Tsirelson's bound for a Bell operator with 4 + 4 observables

Hermitian operators Aᵢ on one system and Bⱼ on another all square to 1. Let E₀ be the least mean of H over all such operators and all states. Does the bound for numbers ±1 still hold?
  (a) H = A₁(B₁ + B₂ + B₃) + A₂(B₁ + B₂ − B₄) + A₃(B₁ − B₃ − B₄) + A₄(B₃ + B₄)
  (b) H = A₁(2B₁ + 2B₂ + B₃) + A₂(2B₁ − B₂ + B₄) + A₃(B₁ + 2B₃ − B₄) + A₄(B₃ + B₄)
  (c) H = A₁(3B₁ + B₂ + 2B₃) + A₂(2B₁ − 3B₂ − 3B₄) + A₃(B₁ − B₃ − 3B₄) + A₄(2B₃ + 3B₄)

Bounds are rounded outwards (lower ones down, upper ones up). Percentages come from the rounded numbers as printed.

(a) Write H = Σ AᵢCᵢ. With numbers ±1, the best A's give −Σ|Cᵢ|, and B₁ = 1 loses nothing. The signs of the B's give Σ|Cᵢ| = 7 for ++++, 7 for +++−, 3 for ++−+, 9 for ++−−, 5 for +−++, 3 for +−+−, 3 for +−−+, 7 for +−−−. So classically H ≥ −9.

For operators, with braces for anticommutators,
  C₁² = 3 + {B₁, B₂} + {B₁, B₃} + {B₂, B₃}
  C₂² = 3 + {B₁, B₂} − {B₁, B₄} − {B₂, B₄}
  C₃² = 3 − {B₁, B₃} − {B₁, B₄} + {B₃, B₄}
  C₄² = 2 + {B₃, B₄}
Weights are chosen roughly in proportion to 1/√⟨Cᵢ²⟩ at a numerical minimum of ⟨H⟩. The anticommutators cancel or fit into squares: W = 4C₁² + 3C₂² + 3C₃² + 4C₄² = 38 + 7{B₁, B₂} + {B₁, B₃} − 6{B₁, B₄} + 4{B₂, B₃} − 3{B₂, B₄} + 7{B₃, B₄} = 76 − [(1/5)(−B₁ − 4B₂ + 5B₃ − 7B₄)² + (1/55)(23B₁ − 13B₂ + 11B₄)² + (1/66)(12B₁ − 13B₂)² + (1/6)B₂²] ≤ 76. As ⟨AᵢCᵢ⟩² ≤ ⟨Cᵢ²⟩, Cauchy–Schwarz gives ⟨H⟩² ≤ (1/4 + 1/3 + 1/3 + 1/4)·76 = 266/3, and E₀ ≥ −9.4163.

In a singlet, spin components along unit vectors a and b have the mean product −a·b, so an Aᵢ along Cᵢ gives minus its length. With Pauli matrices Z and X, take B₁ = Z, B₂ = (12/13)Z + (5/13)X, B₃ = −(5/13)Z + (12/13)X, B₄ = −(12/13)Z + (5/13)X. Then
  C₁ = (20/13)Z + (17/13)X, of length √689/13
  C₂ = (37/13)Z, of length 37/13
  C₃ = (30/13)Z − (17/13)X, of length √1189/13
  C₄ = −(17/13)Z + (17/13)X, of length 17√2/13
and ⟨H⟩ ≤ −9.3671, which breaks the classical bound.

Hence −9.4163 ≤ E₀ ≤ −9.3671, a gap of 13% of the trial state's violation of the classical bound (9.3671 − 9 = 0.3671).

(b) The signs of the B's give Σ|Cᵢ| = 11 for ++++, 9 for +++−, 7 for ++−+, 5 for ++−−, 9 for +−++, 7 for +−+−, 7 for +−−+, 5 for +−−−. So classically H ≥ −11.

For operators,
  C₁² = 9 + 4{B₁, B₂} + 2{B₁, B₃} + 2{B₂, B₃}
  C₂² = 6 − 2{B₁, B₂} + 2{B₁, B₄} − {B₂, B₄}
  C₃² = 6 + 2{B₁, B₃} − {B₁, B₄} − 2{B₃, B₄}
  C₄² = 2 + {B₃, B₄}
Then W = 2C₁² + 3C₂² + 3C₃² + 6C₄² = 66 + 2{B₁, B₂} + 10{B₁, B₃} + 3{B₁, B₄} + 4{B₂, B₃} − 3{B₂, B₄} = 100 − [(1/2)(−3B₁ + 3B₂ + 2B₄)² + (5/6)(3B₁ + B₂ − 4B₃)² + (2/3)(B₂ − B₃)²] ≤ 100. So ⟨H⟩² ≤ (1/2 + 1/3 + 1/3 + 1/6)·100 = 400/3, and E₀ ≥ −20√3/3 ≥ −11.5471.

Take B₁ = Z, B₂ = (3/5)Z + (4/5)X, B₃ = (12/13)Z + (5/13)X, B₄ = (5/13)Z − (12/13)X. Then
  C₁ = (268/65)Z + (129/65)X, of length √88465/65
  C₂ = (116/65)Z − (112/65)X, of length 4√65/13
  C₃ = (32/13)Z + (22/13)X, of length 2√377/13
  C₄ = (17/13)Z − (7/13)X, of length √2
and ⟨H⟩ ≤ −11.4579, which breaks the classical bound.

Hence −11.5471 ≤ E₀ ≤ −11.4579, a gap of 19% of the trial state's violation of the classical bound (11.4579 − 11 = 0.4579).

(c) The signs of the B's give Σ|Cᵢ| = 18 for ++++, 12 for +++−, 8 for ++−+, 14 for ++−−, 14 for +−++, 16 for +−+−, 4 for +−−+, 18 for +−−−. So classically H ≥ −18.

For operators,
  C₁² = 14 + 3{B₁, B₂} + 6{B₁, B₃} + 2{B₂, B₃}
  C₂² = 22 − 6{B₁, B₂} − 6{B₁, B₄} + 9{B₂, B₄}
  C₃² = 11 − {B₁, B₃} − 3{B₁, B₄} + 3{B₃, B₄}
  C₄² = 13 + 6{B₃, B₄}
Then W = 5C₁² + 3C₂² + 4C₃² + 4C₄² = 232 − 3{B₁, B₂} + 26{B₁, B₃} − 30{B₁, B₄} + 10{B₂, B₃} + 27{B₂, B₄} + 36{B₃, B₄} = 400 − [(1/19)(19B₁ + 3B₂ − 26B₃ + 30B₄)² + (1/513)(−112B₂ + 27B₃ + 96B₄)² + (1/783)(−97B₂ + 87B₄)² + (5/87)B₂²] ≤ 400. So ⟨H⟩² ≤ (1/5 + 1/3 + 1/4 + 1/4)·400 = 1240/3, and E₀ ≥ −20.3307.

Take B₁ = Z, B₂ = −(3/5)Z − (4/5)X, B₃ = −X, B₄ = −(3/5)Z − (4/5)X. Then
  C₁ = (12/5)Z − (14/5)X, of length 2√85/5
  C₂ = (28/5)Z + (24/5)X, of length 4√85/5
  C₃ = (14/5)Z + (17/5)X, of length √485/5
  C₄ = −(9/5)Z − (22/5)X, of length √565/5
and ⟨H⟩ ≤ −20.2219, which breaks the classical bound.

Hence −20.3307 ≤ E₀ ≤ −20.2219, a gap of 4.9% of the trial state's violation of the classical bound (20.2219 − 18 = 2.2219).